Exactly solvable pieces for the spin-3/2 Heisenberg model on the trellis lattice with the diagonals of its squares, J = (1, 1, 1, −1/2)

Spins 3/2 sit on the infinite trellis lattice with the diagonals of its squares. Its 2D cell has two sites (A1, A2), and A1(1,0) is A1 shifted by (1,0) cells. Each cell's seven bonds form four symmetry classes:
class 1, J₁ = 1: A1–A1(1,0), A2–A2(1,0) (making chains)
class 2, J₂ = 1: A1–A2(0,−1), A1–A2(1,−1) (making chains)
class 3, J₃ = 1: A1–A2 (making dimers)
class 4, J₄ = −1/2: A1–A2(1,0), A1–A2(−1,0) (diagonals, making chains)
H = Σ J Sᵢ·Sⱼ counts each bond once, with ħ = 1. Bound the ground-state energy per site, e.

Decimal bounds are rounded outwards (lower ones down, upper ones up). Gaps and percentages come from the printed numbers.

Let cₖ be the mean of ⟨S·S⟩ over class k. The classes have 1, 1, 1/2 and 1 bonds per site, so e = c₁ + c₂ + (1/2)c₃ − (1/2)c₄. An operator inequality on a small piece, averaged over its symmetry copies, constrains c₁, c₂, c₃ and c₄ in any state. Minimizing e under such constraints gives a lower bound. A piece's sites are numbered as listed, and a sum of spins shares its letter with its quantum number.

Single bonds allow −15/4 ≤ c₁, c₂, c₃, c₄ ≤ 9/4, so e ≥ −21/2, with the optimum c = (−15/4, −15/4, −15/4, 9/4).

Stars.
(a) On the five-arm star {A1, A2, A1(1,0), A1(−1,0), A2(0,−1), A2(1,−1)}, K = S₂+…+S₆ and T = S₁+K give S₁·K = (1/2)T(T+1) − (1/2)K(K+1) − 15/8, with minimum −51/4 at (K, T) = (15/2, 6) (next −45/4 at (13/2, 5), then −39/4 at (11/2, 4)). Its bonds 1–3, 1–4 (class 1), 1–5, 1–6 (class 2) and 1–2 (class 3) give 2c₁ + 2c₂ + c₃ ≥ −51/4, which the last optimum's −75/4 violates.
By c₄ ≤ 9/4 and (a), e = (1/2)(−c₄) + (1/2)(2c₁ + 2c₂ + c₃) ≥ −9/8 − 51/8 = −15/2, now at c = (−9/4, −9/4, −15/4, 9/4).

Simplices.
(b) On the triangle {A1, A1(−1,0), A2(0,−1)}, T = S₁+S₂+S₃ gives S₁·S₂ + S₁·S₃ + S₂·S₃ = (1/2)T(T+1) − 45/8, with minimum −21/4 at T = 1/2 (next −15/4 at 3/2, then −5/4 at 5/2). Its bonds 1–2 (class 1) and 1–3, 2–3 (class 2) give c₁ + 2c₂ ≥ −21/4, which the last optimum's −27/4 violates.
The new optimum also rests on a piece of an earlier kind.
(c) On the two-arm star {A1, A2, A1(1,0)}, K = S₂+S₃ and T = S₁+K give S₁·K = (1/2)T(T+1) − (1/2)K(K+1) − 15/8, with minimum −6 at (K, T) = (3, 3/2) (next −9/2 at (2, 1/2), then −7/2 at (3, 5/2)). Its bonds 1–3 (class 1) and 1–2 (class 3) give c₁ + c₃ ≥ −6, which the last optimum's −6 just meets.
By c₄ ≤ 9/4, (c) and (b), e = (1/2)(−c₄) + (1/2)(c₁ + c₃) + (1/2)(c₁ + 2c₂) ≥ −9/8 − 3 − 21/8 = −27/4, now at c = (−9/4, −3/2, −15/4, 9/4).

Complete multipartite pieces gain nothing, as c = (−9/4, −3/2, −15/4, 9/4) still satisfies all 6 inequalities kept for these pieces, which aren't listed here.

Pieces with weighted inner bonds.
(d) On the 5-site piece {A1, A2, A1(1,0), A1(−1,0), A2(0,−1)}, K = S₄+S₅, L = S₂+S₃+K and T = S₁+L give 4S₁·L + 3S₄·S₅ = 2T(T+1) − 2L(L+1) + (3/2)K(K+1) − 75/4, with minimum −153/4 at (K, L, T) = (1, 4, 5/2) and (2, 5, 7/2) (next −141/4 at (0, 3, 3/2) and (3, 6, 9/2)). Its bonds 1–3, 1–4 (class 1), 1–5, 4–5 (class 2) and 1–2 (class 3), counted with their weights, give 8c₁ + 7c₂ + 4c₃ ≥ −153/4, which the last optimum's −87/2 violates.
(e) On the 6-site piece {A1, A2, A1(1,0), A2(1,−1), A1(−1,0), A2(0,−1)}, K = S₃+S₄, L = S₅+S₆, M = S₂+K+L and T = S₁+M give 2S₁·M + S₅·S₆ + S₃·S₄ = T(T+1) − M(M+1) + (1/2)L(L+1) + (1/2)K(K+1) − 45/4, with minimum −21 at (K, L, M, T) = (2, 2, 11/2, 4), (2, 3, 13/2, 5) and (3, 3, 15/2, 6) (next −20 at (1, 2, 9/2, 3) and (1, 3, 11/2, 4)), up to swapping like groups of sites. Its bonds 1–3, 1–5 (class 1), 1–4, 1–6, 3–4, 5–6 (class 2) and 1–2 (class 3), counted with their weights, give 4c₁ + 6c₂ + 2c₃ ≥ −21, which the last optimum's −51/2 violates.
By c₄ ≤ 9/4, (d) and (e), e = (1/2)(−c₄) + (1/10)(8c₁ + 7c₂ + 4c₃) + (1/20)(4c₁ + 6c₂ + 2c₃) ≥ −9/8 − 153/40 − 21/20 = −6, now at c = (−11/4, −3/4, −11/4, 9/4).

Trial states give upper bounds.
Point the spins in a plane, with A1 at 0°, A2 at 180°, and turn them by 165° and 75° per cell along the two axes. Then c₁ = (9/4)cos 165°, c₂ = (9/8)cos 90° + (9/8)cos 105°, c₃ = (9/4)cos 180° and c₄ = (9/4)cos 15°, so e ≤ −4.6761.
Put A2 down and A1 up, reversing with each step along the first axis. Then 2 of 2, 1 of 2, 1 of 1 and 0 of 2 bonds are antiparallel, so c = (−9/4, 0, −9/4, 9/4) and e ≤ −9/2 = −4.5.
On each antiparallel bond, with i up and j down, now apply exp(−2iθ SˣᵢSʸⱼ), and write s = sin θ, u = cos θ. These gates commute, and a partner of spin S shortens a site's mean spin by u^(2S). Summing 2S over a site's partners gives m = 12. With g = uᵐ⁻¹, a gated bond's ⟨S·S⟩ is multiplied by gᵢgⱼ + s(gᵢ + gⱼ), and any other's by u^(2S) for each partner that its ends don't share:
  c₁ = −(9/4)u²² − (9/2)su¹¹
  c₂ = (9/8)u¹² − (9/8)u²² − (9/4)su¹¹
  c₃ = −(9/4)u²² − (9/2)su¹¹
  c₄ = (9/4)u¹²
At s = 0.09, c ≈ (−2.44473, −0.15095, −2.44473, 2.14284) and e ≤ −4.8894.
Or isolate the tetrahedron {A1, A2(1,0), A2, A1(1,0)}, repeated by (2,0) and (1,−1). Rotation-averaged ground states make all other bonds vanish. On {A1, A2(1,0), A2, A1(1,0)}, K = S₁+S₂, L = S₃+S₄ and T = K+L give K·L − (1/2)S₃·S₄ − (1/2)S₁·S₂ = (1/2)T(T+1) − (3/4)L(L+1) − (3/4)K(K+1) + 15/4, with minimum −57/4 at (K, L, T) = (3, 3, 0). So e ≤ (−57/4)/4 = −57/16 = −3.5625.

Each row keeps the pieces above it, except in the last column. Gaps run from the exact fractions above to the −4.8894 of the gated state, relative to its magnitude.
pieces added | inequalities kept for these pieces (the strongest for each left side) | e ≥ | gap | e ≥ from these and single bonds
single bonds | 8 | −10.5000 | 115% | −10.5000
stars | 36 | −7.5000 | 53% | −7.5000
simplices | 2 | −6.7500 | 38% | −6.7500
complete multipartite pieces | 6 | −6.7500 | 38% | −9.0000
pieces with weighted inner bonds | 683 | −6.0000 | 23% | −6.0000
The last column also rests on:
  2c₁ + 2c₃ + 2c₄ ≥ −15/2, from equal weights on the tetrahedron {A1, A2, A1(1,0), A2(1,0)}
  2c₁ + 2c₂ ≥ −12, from equal weights on the square {A1, A2(0,−1), A1(−1,0), A2(1,−1)} (opposite corners first)
  for simplices, e = (−c₄) + (1/2)(c₁ + 2c₂) + (1/4)(2c₁ + 2c₃ + 2c₄) ≥ −9/4 − 21/8 − 15/8 = −27/4
  for complete multipartite pieces, e = (1/2)c₃ + (1/2)(−c₄) + (1/2)(2c₁ + 2c₂) ≥ −15/8 − 9/8 − 6 = −9
Of the inequalities kept in all rows together, 720 aren't printed above, as no bound in the table needs them.

So −6.0000 ≤ e ≤ −4.8894. The gated state leaves slack 0.1072 in c₄ ≤ 9/4, 7.8566 in (d) and 5.4259 in (e). Multiplied by 1/2, 1/10 and 1/20, that is 5%, 71% and 24% of the gap of 1.1106. With e ≤ −4.8894, single bonds and the lettered inequalities force c₁ ≤ 1.082; −2.972 ≤ c₂ ≤ 1.111; c₃ ≤ 1.472; c₄ ≥ 0.028.